Is Seidl's plan optimal for five electrons with a softened Coulomb repulsion?

On a continuous line, the unit cells from x = 0 to 10 have constant densities ρ = A 0.9, B 0.9, C 0.9, D 0.7, E 0.5, F 0.4, G 0.3, H 0.2, J 0.1, K 0.1. Pairs at distance d repel with w = 1/√(d² + 4). V is the least mean repulsion of any plan, a joint distribution of the 5 positions with density ρ.

Bounds on V are rounded outwards (lower ones down, upper ones up), and percentages come from the printed numbers. Numbers after “at least” are rounded down, and those after “within” up, as is the constant κ.

With ∫xρ = 16.2 and ∫x²ρ ≈ 79.267, the mean d² of a pair is at most (1/2)(79.267 − 262.44/5) ≈ 13.39, which would need a fixed centre of mass. As w is falling and convex in d², V ≥ 2.398.

The running totals of ρ are 0.9, 1.8, 2.7, 3.4, 3.9, 4.3, 4.6, 4.8, 4.9, 5. Seidl's plan puts particles where they reach t, t + 1, t + 2, t + 3 and t + 4, for t uniform in (0, 1), moving linearly through
t | positions | repulsion, at the unrounded positions
0 | 0, 1.11, 2.22, 3.43, 5.25 | 3.256
0.3 | 0.33, 1.44, 2.56, 3.86, 6 | 3.153
0.4 | 0.44, 1.56, 2.67, 4, 6.33 | 3.105
0.6 | 0.67, 1.78, 2.89, 4.4, 7 | 3.000
0.7 | 0.78, 1.89, 3, 4.6, 7.5 | 2.925
0.8 | 0.89, 2, 3.14, 4.8, 8 | 2.855
0.9 | 1, 2.11, 3.29, 5, 9 | 2.735
1 | 1.11, 2.22, 3.43, 5.25, 10 | 2.629
Integrating over t gives V ≤ 3.01685. The plan would be optimal if w were convex in d, but w is concave below d ≈ 1.41. The tangent at d = 2.55 stays under w down to 0, and using it on that stretch makes w convex and gives V ≥ 2.95915. The two differ because neighbours come within 1.12.

A plan on cell centres becomes a continuous one, with the same distances, when all particles slide together across their cells. This one gives V ≤ 3.043:
probability | cells | d | repulsion, rounded
0.2 | ABCDF | 1, 2, 3, 5, 1, 2, 4, 1, 3, 2 | 3.366
0.1 | ABCEF | 1, 2, 4, 5, 1, 3, 4, 2, 3, 1 | 3.236
0.1 | ABCEG | 1, 2, 4, 6, 1, 3, 5, 2, 4, 2 | 3.023
0.1 | ABCEH | 1, 2, 4, 7, 1, 3, 6, 2, 5, 3 | 2.861
0.2 | ABDDG | 1, 3, 3, 6, 2, 2, 5, 0, 3, 3 | 3.108
0.1 | ACCEH | 2, 2, 4, 7, 0, 2, 5, 2, 5, 3 | 2.924
0.1 | ACCEJ | 2, 2, 4, 8, 0, 2, 6, 2, 6, 4 | 2.799
0.1 | BBDFK | 0, 2, 4, 8, 2, 4, 8, 2, 6, 4 | 2.632

For a lower bound, take any plan and round each coordinate up or down at random, independently and without bias, to a mesh of spacing h. That adds a variance of h²/6 on average, so if w″ ≤ κ the repulsion rises by at most κh²/6 for each pair, or 5κh²/3 in all. Here w″ peaks at d² = 6, and κ = 0.0253 suffices. Whatever the plan, each cell's weight goes equally to its ends, giving node occupations m. So for any potential u on the nodes, the rounded plan costs at least the mesh bound, Σmu + min(repulsion − Σu), minimized over all their configurations. For h = 1, with an optimal u rounded:
x = 0, 1, 2, 3, 4, 5, 6, 7, 8, 9, 10: m = 0.45, 0.9, 0.9, 0.8, 0.6, 0.45, 0.35, 0.25, 0.15, 0.1, 0.05; u = 0.655, 0.879, 1.003, 1.018, 0.903, 0.771, 0.549, 0.364, 0.206, 0.088, 0
Rounded down, Σmu is 4.0145 and the minimum is −1.0168, with particles at 1, 1, 3, 4 and 7.

Finer meshes, with upper bounds from sliding plans across cells of side h (the best of which stands for V in gap/V), give
h | nodes | mesh bound | 5κh²/3, rounded up | V ≥ | V ≤ | gap/V | time
1 | 11 | 2.997 | 0.043 | 2.954 | 3.043 | 3.0% | 0.03 s
1/2 | 21 | 3.0099 | 0.0106 | 2.9993 | 3.0220 | 0.75% | 0.1 s
1/4 | 41 | 3.0134 | 0.0027 | 3.0107 | 3.0158 | 0.17% | 2 s

In the finest mesh plan, particles can coincide, and the centre of mass has variance 0.24, against 0.30 in Seidl's. A particle's mean distance to its nearest neighbour, by its cell, is (uncertified)
cell | A | B | C | D | E | F | G | H | J | K
Seidl's plan | 1.11 | 1.11 | 1.11 | 1.22 | 1.54 | 1.93 | 2.39 | 2.90 | 3.60 | 4.37
mesh plan | 1.22 | 0.77 | 0.85 | 1.07 | 1.68 | 1.88 | 2.48 | 2.91 | 3.62 | 4.38

The best of these bounds are 3.0107 ≤ V ≤ 3.0158, so Seidl's plan is too high by at least 0.034%. Changing the range in w = 1/√(d² + s), and taking the better of the mesh h = 1/4 and the bounds from Seidl's plan:
s | V ≥ | V ≤ | Seidl's plan | which is
0.25 | 4.3710 | 4.3711 | 4.3711 | optimal, as the tangent at d = 0.64 leaves w unchanged at all its distances
1 | 3.8893 | 3.8948 | 3.8948 | within 0.15%, but not proved optimal
9 | 2.4060 | 2.4084 | 2.4139 | too high by at least 0.22%
36 | 1.4645 | 1.4652 | 1.4697 | too high by at least 0.30%